A moment bootstrap for the infinite-U Hubbard model on the dimerized chain at n = 3/4

Spin-½ electrons move on an infinite one-dimensional lattice with sites A and B in each cell, and the operators c are projected so that no site is doubly occupied. Each cell's bonds, with the far end's cell offset in brackets, are of two types:
  α (strong): A–B, with t = 1
  β (weak): B–A(1), with t = 0.8
Each site has two bonds.

  H = −Σ_bonds t T_ij,

with T_ij = Σ_σ (c†_iσ c_jσ + h.c.) and n_i = n_i↑ + n_i↓. There are n = 3/4 electrons per site, or 3/2 per cell, and e is the ground-state energy per site. Which families of operators raise the lower bound on e most?

Bounds on e are rounded outwards (lower ones down, upper ones up), and a tiny safety margin can shift even round values. Gaps and percentages come from the rounded bounds.

For any operators O_a, the matrix ⟨O_a† O_b⟩ is positive semidefinite. The expectation values (moments) of a ground state averaged over the symmetries of H obey this. So the least energy of all symmetric moments that do, and that have the given density, is a lower bound, which a sum of squares certifies. Sites are named by position, so B1 is site B of cell 1. The equation of motion
  [c↑(A1), H] = −0.8 c↑(B0) − c↑(B1) + 0.4 n(A1) c↑(B0) − 0.8(S(A1)·σ c(B0))↑ + 0.5 n(A1) c↑(B1) − (S(A1)·σ c(B1))↑
suggests which O to try, with S_i the spin at i and σ the Pauli matrices.

Positive density matrices on single bonds, kept throughout, give e ≥ −0.45001. At that optimum the amplitudes g = ⟨c†_i↑ c_j↑⟩ around a site have Σg² = 2 × 0.125² ≈ 0.031, within Pauli's limit ⟨n↑⟩(1 − ⟨n↑⟩) = 0.375 × 0.625 ≈ 0.234. Operators are taken from windows: those of radius 0 to 7, counted in bonds, around the sites A0 B0 A1 hold 3, 5, 7, 9, 11, 13, 15 and 17 sites. Taking as O every c_i and c†_i in the largest window gains nothing at this precision. That optimum has Σg² = 2 × 0.125² ≈ 0.031. The site is empty, spin up or spin down with probabilities 0.250, 0.375 and 0.375, and Cauchy–Schwarz limits Σg² to 0.250 × 0.375 ≈ 0.094.

Upper bounds come from trial states. Uncorrelated sites, filled at random, have energy 0. A Fermi sea with one fixed spin direction on each site (a net spin of 0.38 per site) gives e ≤ −0.40575. Matrix-product states of bond dimension 16 and 40 give e ≤ −0.40572 and −0.40575, the last with Sᶻ = 3/4 per cell. A gap is the distance from a lower bound to −0.40575, relative to the energy 0.40575 gained over the uncorrelated sites.

Each round now tries every remaining family and keeps the best. One-site operators fill the window of radius 7, and the others that of radius 6, which has 14 bonds. Here a pair i, j is a bond; a triple i, j, k is any three connected sites; l is two bonds from i; ñ_i = n_i − 2/3. Adjoints and all spin components are included. The 5-site ρ is the density matrix of the sites A0 B0 A1 B1 A2. A ground state also has ⟨[H, O]⟩ = 0, which is tried for number-conserving O of low degree whose equation needs no new moments. Each entry is the rise of the rounded lower bound, in percent of the distance 0.04426 from −0.45001 to the upper bound, and 0 stands for anything under 0.05.
family | new moments at first | round 1 | round 2 | round 3 | round 4
{n_i, S_i, c†_i c_j} | 174 | 61.5 | kept | kept | kept
c_i c_j | 38 | 0 | 1.6 | 0 | 0
ñ_i c_j | 117 | 0 | 1.6 | 0 | 0
S_i c_j | 178 | 6.4 | 0 | 0 | 0
S_i S_j | 56 | 0 | 0 | 0 | 0
ñ_i ñ_j | 20 | 0 | 8.5 | 0.2 | 0.1
c†_i c_j c_k | 696 | 0 | 0 | 0 | 0
S_i c_l | 170 | 0 | 0 | 0 | 0
5-site ρ | 511 | 56.5 | 27.0 | kept | kept
⟨[H, O]⟩ = 0 | 0 | no equations | no equations | 0.2 | kept
Once {n_i, S_i, c†_i c_j} is in, the gain from ñ_i ñ_j grows from 0% to 8.5%. Once {n_i, S_i, c†_i c_j} is in, the gain from ñ_i c_j grows from 0% to 1.6%. Most of what ñ_i ñ_j offered in round 2 is also supplied by 5-site ρ.

In the ladder each row adds to those above it. The last columns are some uncertified means at one optimum. Sums and limits use their unrounded values.
added | moments | largest matrix | seconds for this solve alone | lower bound | gap | T_ij on α | T_ij on β | S_i·S_j on α | S_i·S_j on β | Σg² | its Cauchy–Schwarz limit
bonds only | 7 | 2 | <0.1 | −0.45001 | 11% | 0.500 | 0.500 | −0.171 | −0.175 | 0.031 | 0.094
c_i | 29 | 17 | <0.1 | −0.45001 | 11% | 0.500 | 0.500 | −0.141 | −0.143 | 0.031 | 0.094
{n_i, S_i, c†_i c_j} | 203 | 46 | 0.1 | −0.42279 | 4.2% | 0.474 | 0.465 | −0.036 | −0.036 | 0.028 | 0.094
5-site ρ | 680 | 46 | 0.8 | −0.41084 | 1.3% | 0.466 | 0.444 | −0.037 | −0.037 | 0.026 | 0.094
⟨[H, O]⟩ = 0 | 680 | 46 | 0.9 | −0.41075 | 1.2% | 0.466 | 0.444 | −0.038 | −0.038 | 0.026 | 0.094
ñ_i ñ_j | 737 | 60 | 0.8 | −0.41069 | 1.2% | 0.466 | 0.444 | −0.038 | −0.039 | 0.026 | 0.094

From the bound −0.41069 after round 4, leaving out {n_i, S_i, c†_i c_j} costs 0.01429; 5-site ρ costs 0.00832; ⟨[H, O]⟩ = 0 costs 0.00007; ñ_i ñ_j costs 0.00006; c_i costs next to nothing.

The gap 0.00494 of the best bound splits among the terms of H by the difference of their uncertified means:
term | coefficient per site | mean in the bound | in the best trial state | part of the gap
T_ij on α bonds | −0.5 | 0.4663 | 0.4618 | 0.0023
T_ij on β bonds | −0.4 | 0.4438 | 0.4372 | 0.0026

Result: −0.41069 ≤ e ≤ −0.40575, a gap of 1.2%.